Ising model on the two-layer bcc(110) film, with J₁, J₁′, J₂′ and h

The infinite two-layer bcc(110) film consists of the integer points (x, y, z) with z = 0 or 1 and x + y + z even, with metric R² = x² + 2y² + 2z². Each site has a spin σ = ±1, and H = Σ J σᵢσⱼ − Σ h σᵢ, counting each pair once, with couplings labelled by symmetry class.

class | R² | example | pairs per site
1 | 3 | (0,0,0) to (1,1,0), Δz = 0 | 2
1′ | 3 | (0,0,0) to (1,0,1), Δz = ±1 | 1
2′ | 4 | (0,0,0) to (2,0,0), Δz = 0 | 1

Bound the ground-state energy per site, E₀, for (J₁, J₁′, J₂′, h) = (3, 1, 2, 11), (3, −1, 2, 11), (3, −1, 1, 1) and (−6, −5, 1, 1).

With spatial averages M = ⟨σ⟩ and C = ⟨σᵢσⱼ⟩, the energy per site is E = 2J₁C₁ + J₁′C₁′ + J₂′C₂′ − hM. An inequality that holds in every state of a small cluster can be averaged over all the cluster's symmetry images. That makes it a linear constraint on these moments in any configuration, periodic or not. Below, a, b, c, … are the values on a cluster's sites, in order, and brackets give the classes of their pairs. Each step adds a constraint that the last optimum violates, and minimizes E again. The steps were picked from a wider search, with the final certificate known.

For (3, 1, 2, 11), E = −11M + 6C₁ + C₁′ + 2C₂′. Term by term, E ≥ −20 at the moments (M, C₁, C₁′, C₂′) = (1, −1, −1, −1).
On the pair a (0,0,0), b (1,1,0) [in class 1], L₁ = ⟨(1−a)(1−b)⟩ = 1 − 2M + C₁ ≥ 0. It was −2 at the last optimum; now linear programming gives E ≥ −9 at (0, −1, −1, −1).
On the triangle a (0,0,0), b (2,0,0), c (1,1,0) [ac, bc in class 1; ab in 2′], ⟨(a+b+c)²⟩ = 3 + 4C₁ + 2C₂′ ≥ 1, as the sum is odd, so L₂ = 1 + 2C₁ + C₂′ ≥ 0. It was −2; now E ≥ −17/2 at (1/2, 0, −1, −1).
On (0,0,0), (2,0,0) [in class 2′], L₃ = ⟨(1−a)(1−b)⟩ = 1 − 2M + C₂′ ≥ 0. It was −1; now E ≥ −22/3 at (1/3, −1/3, −1, −1/3).
On (0,0,0), (1,0,1) [in class 1′], L₄ = ⟨(1−a)(1−b)⟩ = 1 − 2M + C₁′ ≥ 0. It was −2/3; now E ≥ −20/3 at (1/3, −1/3, −1/3, −1/3).
The certificate is E + 20/3 = (11/3)L₁ + (7/6)L₂ + (5/6)L₃ + L₄, in which no term is negative. From above, a search of periodic cells suggests σ = −1 only where x ≡ 0 mod 3 (6-site cell). Per cell 8 of 12, 4 of 6 and 4 of 6 pairs are antiparallel, which matches the optimum, so E₀ = −20/3.
Relative to the ordering energy (a uniformly random configuration’s energy minus this one’s), 20/3, the gap went 200%, 35%, 28%, 10%, 0, and dropping one constraint reopens it to 110% (L₁), 35% (L₂), 13% (L₃) or 10% (L₄). For general couplings the multipliers are (2J₁ − 2J₁′ − 2J₂′ + h)/3 on L₁, (4J₁ + 2J₁′ + 2J₂′ − h)/6 on L₂, (4J₂′ + h − 4J₁ − 2J₁′)/6 on L₃ and J₁′ on L₄. Varying h alone, the proof holds for 6 ≤ h ≤ 18. Below 6 the structure is beaten by σ = −1 only where x ≡ 0 mod 2 (4-site cell), with moments (0, −1, −1, 1). Above 18 it is beaten by σ = +1 everywhere, with moments (1, 1, 1, 1).

For (3, −1, 2, 11), E = −11M + 6C₁ − C₁′ + 2C₂′. With L₁ to L₄, E ≥ −22/3 at (1/3, −1/3, 1, −1/3).
On (0,0,0), (2,0,0), (1,0,1) [ac, bc in 1′; ab in 2′], (a+b−c)² ≥ 1 gives L₅ = 1 − 2C₁′ + C₂′ ≥ 0. It was −4/3; now E ≥ −20/3 at (1/3, −1/3, 1/3, −1/3).
The certificate is E + 20/3 = (14/3)L₁ + (2/3)L₂ + (5/6)L₃ + (1/2)L₅. Take σ = −1 only where x + z ≡ 0 mod 3 (6-site cell). Per cell 8 of 12, 2 of 6 and 4 of 6 pairs are antiparallel, which matches the optimum, so E₀ = −20/3.
Relative to the ordering energy, 20/3, the gap went 10%, 0, and dropping one constraint reopens it to 140% (L₁), 20% (L₂), 13% (L₃) or 10% (L₅). For general couplings the multipliers are (2J₁ − J₁′ − 2J₂′ + h)/3 on L₁, (4J₁ + J₁′ + 2J₂′ − h)/6 on L₂, (2J₁′ + 4J₂′ + h − 4J₁)/6 on L₃ and −J₁′/2 on L₅. Varying h alone, the proof holds for 6 ≤ h ≤ 15. Below 6 the structure is beaten by σ = −1 only where y ≡ 0 mod 2 (4-site cell), with moments (0, −1, 1, 1). Above 15 it is beaten by σ = +1 everywhere, with moments (1, 1, 1, 1).

For (3, −1, 1, 1), E = −M + 6C₁ − C₁′ + C₂′. With L₁ to L₅, E ≥ −6 at (0, −1, 1, 1).
The certificate is E + 6 = (1/2)L₁ + L₂ + (7/2)(1 + C₁) + (1 − C₁′). Take σ = −1 only where y ≡ 0 mod 2 (4-site cell). Per cell 8 of 8, 0 of 4 and 0 of 4 pairs are antiparallel, which matches the optimum, so E₀ = −6.
Relative to the ordering energy, 6, dropping one constraint reopens the gap to 17% (L₁) or 17% (L₂). The simpler choice of σ = +1 everywhere has moments (1, 1, 1, 1), so the certificate's nonzero terms are L₂ = 4 and 1 + C₁ = 2, and it lies 4 + (7/2)·2 = 11 above the lower bound.

For (−6, −5, 1, 1), E = −M − 12C₁ − 5C₁′ + C₂′. With L₁ to L₅, E ≥ −17 at (1, 1, 1, 1).
The certificate is E + 17 = (1/2)L₃ + (1/2)L₅ + 12(1 − C₁) + 4(1 − C₁′). Take σ = +1 everywhere. Per cell 0 of 4, 0 of 2 and 0 of 2 pairs are antiparallel, which matches the optimum, so E₀ = −17.
Relative to the ordering energy, 17, dropping one constraint reopens the gap to 5.9% (L₅). Dropping just L₃ costs nothing. As M = 1 − (1/2)L₃ + (1/2)L₅ − (1 − C₁′), and M ≤ 1 always, any configuration within ε of E₀ has 1 − ε ≤ M ≤ 1.

The searches whose results were kept took under 0.01 s, with candidate clusters and inequalities already listed.